Beyond T2 with three-electron density matrices: thionitrous acid (HSNO) with N–O at 1.7 Å, (6e, 6o)

The model geometry is planar Cs, with these bond lengths in Å: N–S 1.87; N–O 1.16; S–H 1.35. Angles: O–N–S 116°, H–S–N 90°. Dihedral: H–S–N–O 180°. From there N–O is set to 1.7 Å, the pieces moving rigidly. H is the Coulomb Hamiltonian of 6 electrons in the 6 natural orbitals of a ¹A′ CASSCF/cc-pVDZ solution, with 13 inner orbitals (11 a′, 2 a″) kept full. This finite model is defined by its integrals in double precision, and its lower bounds say nothing about the continuum.

Orbitals (Cs labels; main atomic weights):
1 (a′): σ(N–S); N 2p 53%, S 3p 44%
2 (a′): σ(N–O); O 2p 53%, N 2p 47%
3 (a″): π(N–O); O 2p 56%, N 2p 43%
4 (a″): π*(N–O); N 2p 53%, O 2p 44%
5 (a′): σ*(N–O); N 2p 46%, O 2p 43%
6 (a′): σ*(N–S); S 3p 48%, N 2p 40%

The determinant Φ with occupations |222000⟩ lies at −527.0870 hartree. E is H's lowest singlet eigenvalue, in millihartree (mEh) from there, and −E will be called the correlation energy. How much of the gap that the two-electron conditions leave do the four three-electron conditions close, and which of them matter?

Energy bounds are rounded outwards (lower ones down, upper ones up). The gaps and percentages that follow come from the printed numbers, except the last sentence's shares, which are rounded to add up to 100%.

⟨H⟩ is linear in the one- and two-electron density matrices (the moments), so its minimum under conditions that every state obeys is a lower bound, here certified in interval arithmetic. The minimizing moments are called the optimum. With annihilators a, occupations n = a†a and their total N, ⟨B†B⟩ ≥ 0 for any linear combination B of monomials aa (D), a†a† (Q) or a†a (G). For aaa (T1) or a†aa (T2), the three-electron terms cancel in ⟨B†B + BB†⟩ ≥ 0. The moments are spin-invariant, and obey the sum rules ⟨X(N − 6)⟩ = ⟨XS_z⟩ = 0 for X = 1 or a†a.

Full CI (95 ¹A′ functions) gives a state Ψ with the leading weights |222000⟩ 0.726, |220200⟩ 0.141, |211110⟩ 0.041, |202020⟩ 0.033, |200220⟩ 0.019, |022002⟩ 0.018. Ψ proves E ≤ −255.7241 and is numerically exact, so a lower bound's gap to that is its own slack. With two-electron moments alone:
conditions | E ≥ | gap | gap over −E | seconds
DQG | −272.38 | 16.6559 | 6.5% | 0.07
DQG+T1 | −262.35 | 6.6259 | 2.6% | 0.1
DQG+T1+T2 | −258.27 | 2.5459 | 1.0% | 0.6

T1 and T2 each ask only that a sum of two squares be positive. With three-electron moments as further unknowns, each square can be held positive alone: ⟨B†B⟩ ≥ 0 for B of type aaa (D3) and a†a†a† (Q3), which add up to T1, and a†aa (E3) and a†a†a (F3), which add up to T2. The sum rules, now also with X = a†a†aa, tie the 20 electron triples to the 15 pairs. The unknowns grow from 204 to 1,579, and the new conditions are matrices of these sizes, by spatial symmetry.
operators | a′ | a″
D3, Q3, spin 1/2 | 36 | 34
D3, Q3, spin 3/2 | 8 | 12
E3, F3, spin 1/2 | 112 | 104
E3, F3, spin 3/2 | 44 | 46

Each line below adds some of them to DQG+T1+T2. An eigenvalue is the least value of a condition's mean square over B with coefficients of norm 1, and the last column has those below −10⁻⁵ of the conditions left out, at the optimum found. That optimum is uncertified. Its three-electron moments do not enter ⟨H⟩ and need not be unique, so one violated inequality can sometimes be mended at no cost, even where the whole condition cannot.
added | E ≥ | gap over −E | share of the DQG+T1+T2 gap closed | seconds | eigenvalues
D3 and Q3 | −258.27 | 1.0% | 0% | 3.3 | E3 −0.011, F3 −0.012
E3 | −255.993 | 0.11% | 89% | 3.9 | D3 −0.00005, Q3 −0.0014, F3 −0.0016
F3 | −255.997 | 0.11% | 89% | 4.3 | D3 −0.00059, Q3 −0.00009, E3 −0.00086
E3 and F3 | −255.8696 | 0.057% | 94% | 5.1 | D3 −0.00002, Q3 −0.00004
all four | −255.8638 | 0.055% | 95% | 5.4 | –

With D3 and Q3, the optimum violates F3, for example on orbitals 2 [σ(N–O)], 3 [π(N–O)] and 5 [σ*(N–O)]. Take B₁ = a†₃↑a†₅↑a₂↓ and B₂ = a†₂↑a†₃↑a₅↓.
rounded mean of | Ψ | optimum
B₁†B₁ = n₂↓(1−n₃↑)(1−n₅↑) = n₂↓ − n₂↓n₃↑ − n₂↓n₅↑ + n₂↓n₃↑n₅↑ | 0.1470 | 0.1433
B₂†B₂ = (1−n₂↑)(1−n₃↑)n₅↓ | 0.0205 | 0.0149
B₁†B₂ = (1−n₃↑)a†₂↑a†₂↓a₅↓a₅↑ | −0.0542 | −0.0473
In the last column the cross term's size exceeds the Cauchy–Schwarz limit √(0.1433×0.0149) = 0.0462. For B = B₁ + 3B₂, ⟨B†B⟩ = 0.1433 + 9×0.0149 − 6×0.0473 = −0.0064, against 0.0063 in Ψ. T2 lets this pass, because the optimum's ⟨BB†⟩ is about 5.7, which makes up for it. Imposing this 2×2 block alone gains next to nothing.

With E3, the optimum violates F3, for example on orbitals 1 [σ(N–S)], 2 [σ(N–O)], 3 [π(N–O)], 5 [σ*(N–O)] and 6 [σ*(N–S)]. Take B₁ = a†₆↑a†₆↓a₃↓, B₂ = a†₅↑a†₅↓a₃↓, B₃ = a†₂↑a†₂↓a₃↓ and B₄ = a†₁↑a†₁↓a₃↓.
rounded mean of | Ψ | optimum
B₁†B₁ = n₃↓(1−n₆↑)(1−n₆↓) = n₃↓ − n₃↓n₆↑ − n₃↓n₆↓ + n₃↓n₆↑n₆↓ | 0.78067 | 0.78066
B₂†B₂ = n₃↓(1−n₅↑)(1−n₅↓) | 0.74740 | 0.74727
B₃†B₃ = (1−n₂↑)(1−n₂↓)n₃↓ | 0.03520 | 0.03517
B₄†B₄ = (1−n₁↑)(1−n₁↓)n₃↓ | 0.02117 | 0.02110
B₁†B₂ = n₃↓a†₅↑a†₅↓a₆↓a₆↑ | 0.00277 | 0.00313
B₁†B₃ = n₃↓a†₂↑a†₂↓a₆↓a₆↑ | −0.00471 | −0.00557
B₁†B₄ = n₃↓a†₁↑a†₁↓a₆↓a₆↑ | −0.12324 | −0.12320
B₂†B₃ = n₃↓a†₂↑a†₂↓a₅↓a₅↑ | −0.15958 | −0.15997
B₂†B₄ = n₃↓a†₁↑a†₁↓a₅↓a₅↑ | −0.01227 | −0.01325
B₃†B₄ = n₃↓a†₁↑a†₁↓a₂↓a₂↑ | 0.00281 | 0.00213
For B = 2B₁ + 3B₂ + 13B₃ + 11B₄, the last column gives ⟨B†B⟩ = 4×0.78066 + 9×0.74727 + 169×0.03517 + 121×0.02110 + 12×0.00313 − 52×0.00557 − 44×0.12320 − 78×0.15997 − 66×0.01325 + 286×0.00213 = −0.07096, against 0.27201 in Ψ. T2 lets this pass, because the optimum's ⟨BB†⟩ is about 42, which makes up for it. Imposing this 4×4 block alone gains next to nothing.

With F3, the optimum violates E3, for example on orbitals 1 [σ(N–S)], 2 [σ(N–O)], 5 [σ*(N–O)] and 6 [σ*(N–S)]. Take B₁ = a†₅↓a₂↓a₂↑, B₂ = a†₅↓a₁↓a₁↑ and B₃ = a†₅↓a₆↓a₆↑.
rounded mean of | Ψ | optimum
B₁†B₁ = n₂↑n₂↓(1−n₅↓) = n₂↑n₂↓ − n₂↑n₂↓n₅↓ | 0.89422 | 0.89377
B₂†B₂ = n₁↑n₁↓(1−n₅↓) | 0.88867 | 0.88817
B₃†B₃ = (1−n₅↓)n₆↑n₆↓ | 0.02218 | 0.02207
B₁†B₂ = (1−n₅↓)a†₂↑a†₂↓a₁↓a₁↑ | 0.00052 | 0.00073
B₁†B₃ = (1−n₅↓)a†₂↑a†₂↓a₆↓a₆↑ | −0.00482 | −0.00589
B₂†B₃ = (1−n₅↓)a†₁↑a†₁↓a₆↓a₆↑ | −0.14009 | −0.14002
For B = B₁ + 15B₂ + 95B₃, the last column gives ⟨B†B⟩ = 0.89377 + 225×0.88817 + 9025×0.02207 + 30×0.00073 − 190×0.00589 − 2850×0.14002 = −0.24043, against 0.86277 in Ψ. T2 lets this pass, because the optimum's ⟨BB†⟩ is about 630, which makes up for it. Imposing this 3×3 block alone gains next to nothing.

The optima can be compared with Ψ. In this selection, n with no arrow counts both spins, and S is an orbital's spin.
rounded mean of | Ψ | all four | DQG+T1+T2 | DQG
n₁ | 1.936 | 1.935 | 1.935 | 1.926
n₂ | 1.841 | 1.840 | 1.833 | 1.828
n₃ | 1.617 | 1.618 | 1.629 | 1.636
n₄ | 0.383 | 0.382 | 0.371 | 0.364
n₅ | 0.161 | 0.162 | 0.169 | 0.174
n₆ | 0.062 | 0.063 | 0.063 | 0.072
a†₄↑a†₄↓a₃↓a₃↑ | −0.357 | −0.356 | −0.350 | −0.359
a†₅↑a†₅↓a₂↓a₂↑ | −0.214 | −0.214 | −0.218 | −0.230
a†₆↑a†₆↓a₁↓a₁↑ | −0.153 | −0.153 | −0.153 | −0.169
S₂·S₃ | −0.030 | −0.030 | −0.031 | −0.030
S₄·S₅ | −0.029 | −0.029 | −0.031 | −0.029

So −255.8638 ≤ E ≤ −255.7241. The three-electron conditions divide the gap by about 2.5459/0.1397 = 18, for 9.0 times the run time. What is left is the sum of the certificate's squares in Ψ. In the one found, before rounding, F3 holds 52%, E3 holds 43%, Q3 holds 4% and the others 1%.